Delsarte–Yudin and Cohn–Woo three-point bounds for 27 particles on the sphere S¹⁴ with the long-range repulsion −r

N = 27 classical particles lie on the unit sphere in ℝ¹⁵, and r is the chord between two. The energy E sums −r over all 351 pairs, and E₀ is its minimum.

Bounds are rounded outwards (lower ones down, upper ones up). The percentages that pairs and triples leave or close come from the printed bounds, and shares of the slack are rounded so that they add up.

With t = x·y = 1 − r²/2, a pair has f(t) = −(2 − 2t)^(1/2). The zonal polynomials of S¹⁴ are P₁ = t, P₂ = (15t² − 1)/14, P₃ = (17t³ − 3t)/14, P₄ = (323t⁴ − 102t² + 3)/224, … By the addition theorem, each structure factor S_k = 1 + (2/27) Σ_pairs P_k(t) is a sum of squares. For h = Σ c_k P_k,
E = 364.5 c₀ − 13.5 h(1) + Σ_pairs (f − h) + 13.5 Σ_(k≥1) c_k S_k,
so E₀ ≥ 364.5 c₀ − 13.5 h(1) if h ≤ f and c₁, c₂, … ≥ 0.

Where should h touch f? The uniform moments are ⟨t^j⟩ = 0, 1/15, 0, … If S₁ to S_m vanished, a particle's 26 partners would have Σ t^j = 27⟨t^j⟩ − 1 = −1, 4/5, −1, … up to j = m. Rule m, the Gauss or Radau quadrature for these sums, puts w partners at each root t of a polynomial. As f's derivatives are nonnegative, its Hermite interpolant there is an h ≤ f. Each has c_k ≥ 0, and proves E₀ ≥ 13.5 Σ w f. The last column is the rule's own 1 + Σ w P_(m+1)(t), which no real configuration can make negative. All entries are calculated from the unrounded t and w.
m | polynomial | t (w) | f(t) | lower bound | S_(m+1)
1 | 26t + 1 | −1/26 (26) | −1.441 | −505.85 | −0.82
2 | (t + 1)(125t + 1) | −1 (0.8), −0.008 (25.2) | −2.000, −1.420 | −504.624 | 0.24
At m = 3, 55t² + 70t + 1 has a root outside (−1, 1). Rule 2 has S₄ = 2.1, S₅ = 0.19, S₆ = 1.7, S₇ = 0.21, S₈ = 1.8, and nothing negative up to k = 14, so by duality those degrees add nothing.

For an explicit h of degree 2, round the nodes to −1, 0, 0 (doubled where h is tangent). Calculated unrounded and shown to 5 decimals, f's divided differences are
order 0: −2, −1.41421, −1.41421
order 1: 0.58579, 0.70711
order 2: 0.12132
h = −2 + 0.58579(t + 1) + 0.12132(t + 1)t
= −1.41421 + 0.70711t + 0.12132t²
= −1.40613 + 0.70711 P₁ + 0.11323 P₂.
Here f − h = (t + 1)t² f⁽³⁾(ξ)/6 ≥ 0, h(1) = −0.58579 and E₀ ≥ −504.63.

Could real particles follow rule 2? Call its shells A, B. The polynomials ℓ_a = Σ ℓ_ak P_k that are 1 on shell a and 0 on the others are −0.0081 − 1.0081 P₁, 1.0081 + 1.0081 P₁. Sums of their products would be uniform averages, so a pair in shell c, at t, would carry 27 Σ ℓ_ak ℓ_bk P_k(t)/n_k − ℓ_a(1)δ_bc − ℓ_b(1)δ_ac triangles with the other sides a and b, where n_k = 1, 15 counts harmonics. The table uses the unrounded t and ℓ.
ab on c | Gram determinant | count
AA on A | −4 | 0.205
AB on A | −1.016 | −0.406
BB on A | −0.0003 | 25.608
AA on B | −1.016 | −0.013
AB on B | −0.0003 | 0.811
BB on B | 1 | 23.39
The count is negative for AB on A and AA on B. The count is positive, although a negative determinant forbids the triangle, for AA on A, BB on A and AB on B.

For three distinct particles x, y, z let u = x·y, v = x·z, p = y·z − uv and q = (1 − u²)(1 − v²). The zonal polynomials of the azimuths about x become Q₀ = 1, Q₁ = p, Q₂ = (14p² − q)/13, Q₃ = (16p³ − 3pq)/13, Q₄ = (96p⁴ − 32p²q + q²)/65, Q₅ = (24p⁵ − 12p³q + pq²)/13, … Averaged over triples, M_k[i, j] = 25⟨u^i v^j Q_k⟩ + ⟨u^(i+j) (1 − u²)^k⟩ is positive semidefinite, by the same addition theorem, and the Gram determinant requires q ≥ p². A semidefinite program adds this up to total degree D, and interval arithmetic verifies its bound.
D | moments | nearest shells t (w) with w > 0.06, uncertified | lower bound | seconds
4 | 10 | −1 (0.8), −0.01 (25.1), 0.19 (0.1) | −504.6097 | 0.1
6 | 22 | −0.96 (0.9), −0.04 (4.3), −5×10⁻⁵ (20.9) | −504.5895 | 0.4
8 | 40 | −1 (0.7), −0.3 (0.9), −1×10⁻⁵ (24.4) | −504.5693 | 0.6
10 | 66 | −1 (0.7), −0.3 (0.9), 0 (24.4) | no gain | 0.3
12 | 101 | −1 (0.7), −0.3 (0.9), 0 (24.4) | no gain | 1.6

The best of 1000 numerical descents has, numerically, 2 kinds of site (18 + 9). Its pairs lie at t = −1 (×9), −1/2 (×9), 0 (×333), where f = −2.000, −1.732, −1.414. Its verified energy gives −504.5693 ≤ E₀ ≤ −504.5215. Random positions average −491.98, so the correlation energy (the amount that the upper bound saves) is 12.54. Pairs alone leave 0.82% of the correlation energy. Triples close 14.0% of that at D = 4, 33.7% at D = 6, 53.4% at D = 8, 53.4% at D = 10 and 53.4% at D = 12, leaving 0.38%.

At D = 6 the gain over pairs (uncertified) falls to 7% without M₁ and 13% without M₂. It stays above 95% without any one of q ≥ p², M₀ and M₃. At D = 12, S₁ to S₄ are 0, 0.013, 0.30, 2.0 in the relaxed optimum (where 0 means under 10⁻⁴) and 0, 0.036, 0.30, 2.0 in the trial. On the trial, the certificate's slack comes from M₂ (91%), pairs off the contacts (7%) and smaller terms (2%). No pair's slack can exceed the gap, so interval bounds on it show that a ground state has every r ≥ 0.23.